34 electrons in a two-dimensional parabolic dot

N = 34 electrons have H = Σ½(pᵢ² + rᵢ²) + ΣV(rᵢⱼ) on ℝ², in oscillator units, with V = 0.5/r for each of 561 pair distances r. The ratio of the oscillator length to the effective Bohr radius is thus 0.5. E is the ground-state energy.

Bounds are rounded outwards (lower ones down, upper ones up), and the constants in the tangent and Onsager bounds in the safe direction. Gaps come from the printed numbers.

Filling shells gives 2 × 1 + 4 × 2 + 6 × 3 + 8 × 4 + 10 × 5 + 4 × 6 = 134 for V = 0, of which 133 is internal. Keeping fractions x of the internal kinetic energy and y of the trap leaves 133√(xy).

Tangent: convexity in r² gives 1/r ≥ 3/(2 × 3.3) − r²/(2 × 3.3³). Over 561 pairs that uses 34 × 0.5/3.3³ ≤ 0.47306 of the trap, so E ≥ 1 + 133√0.52694 + 420.75/3.3, at least 225.04.

Pairs: give them 0.05 of the kinetic energy and 0.5 of the trap, as 0.1p²/34 + 0.5r²/68 + 0.5/r each. Its levels are certified to be at least 0.2395 if even and 0.2398 if odd, and the Young diagram [2¹⁷] allows the most even pairs, (561 − 255)/2 = 153. So E ≥ 1 + 133√(0.95 × 0.5) + 153 × 0.2395 + 408 × 0.2398 ≥ 227.14. Giving them everything, as Hall and Post do, yields 196.73.

Onsager: centre a countercharge 34 on the centre of mass, ρ = 0, with surface density ∝ √(4.25² − ρ²). In the plane its potential is at least 25.5π(1 − ρ²/36.125)/4.25, and its self-energy is 346.8π/4.25. Spreading each electron on a sphere of radius 4.25/√102 costs at most √102/4.25. As field energy is positive, ΣV + 0.521788 × ½Σρᵢ² ≥ 0.5 × (384.5309 − 80.7961) up to rounding, so E ≥ 1 + 133√0.478212 + 151.8674, at least 244.84.

From above, average the C(12, 4) determinants of least quanta at internal frequency Ω. By relative quanta q, with 1/r in units of √(πΩ/2):
q | pairs | ⟨1/r⟩ | product
0 | 9617/256 | 1 | 37.566
1 | 205347/1408 | 1/2 | 72.922
2 | 142977/2816 | 1/2 | 25.387
3 | 48231/352 | 3/8 | 51.382
4 | 53435/1408 | 3/8 | 14.232
5 | 60273/704 | 5/16 | 26.755
6 | 27629/1408 | 5/16 | 6.132
7 | 12327/352 | 35/128 | 9.576
8 | 16191/2816 | 35/128 | 1.572
9 | 7875/1408 | 63/256 | 1.376
10 | 63/256 | 63/256 | 0.061
The sum is 246.961, so the energy is 1 + 66.5(Ω + 1/Ω) + 154.760√Ω, and Ω = 0.64 gives E ≤ 271.28.

Relative to the shift 271.28 − 134, the gaps are 34% for the tangent, 32% for pairs and 19% for Onsager, so 244.84 ≤ E ≤ 271.28.

For other N:
N | free | tangent point | tangent bound | radius | Onsager | Ω | upper
17 | 48 | 2.75 | 74.23 | 3.6 | 76.39 | 0.69 | 87.29
33 | 128 | 3.3 | 214.40 | 4.2 | 232.74 | 0.64 | 258.20
35 | 140 | 3.35 | 235.83 | 4.25 | 257.11 | 0.64 | 284.54
68 | 376 | 4 | 684.86 | 5.1 | 782.67 | 0.59 | 845.23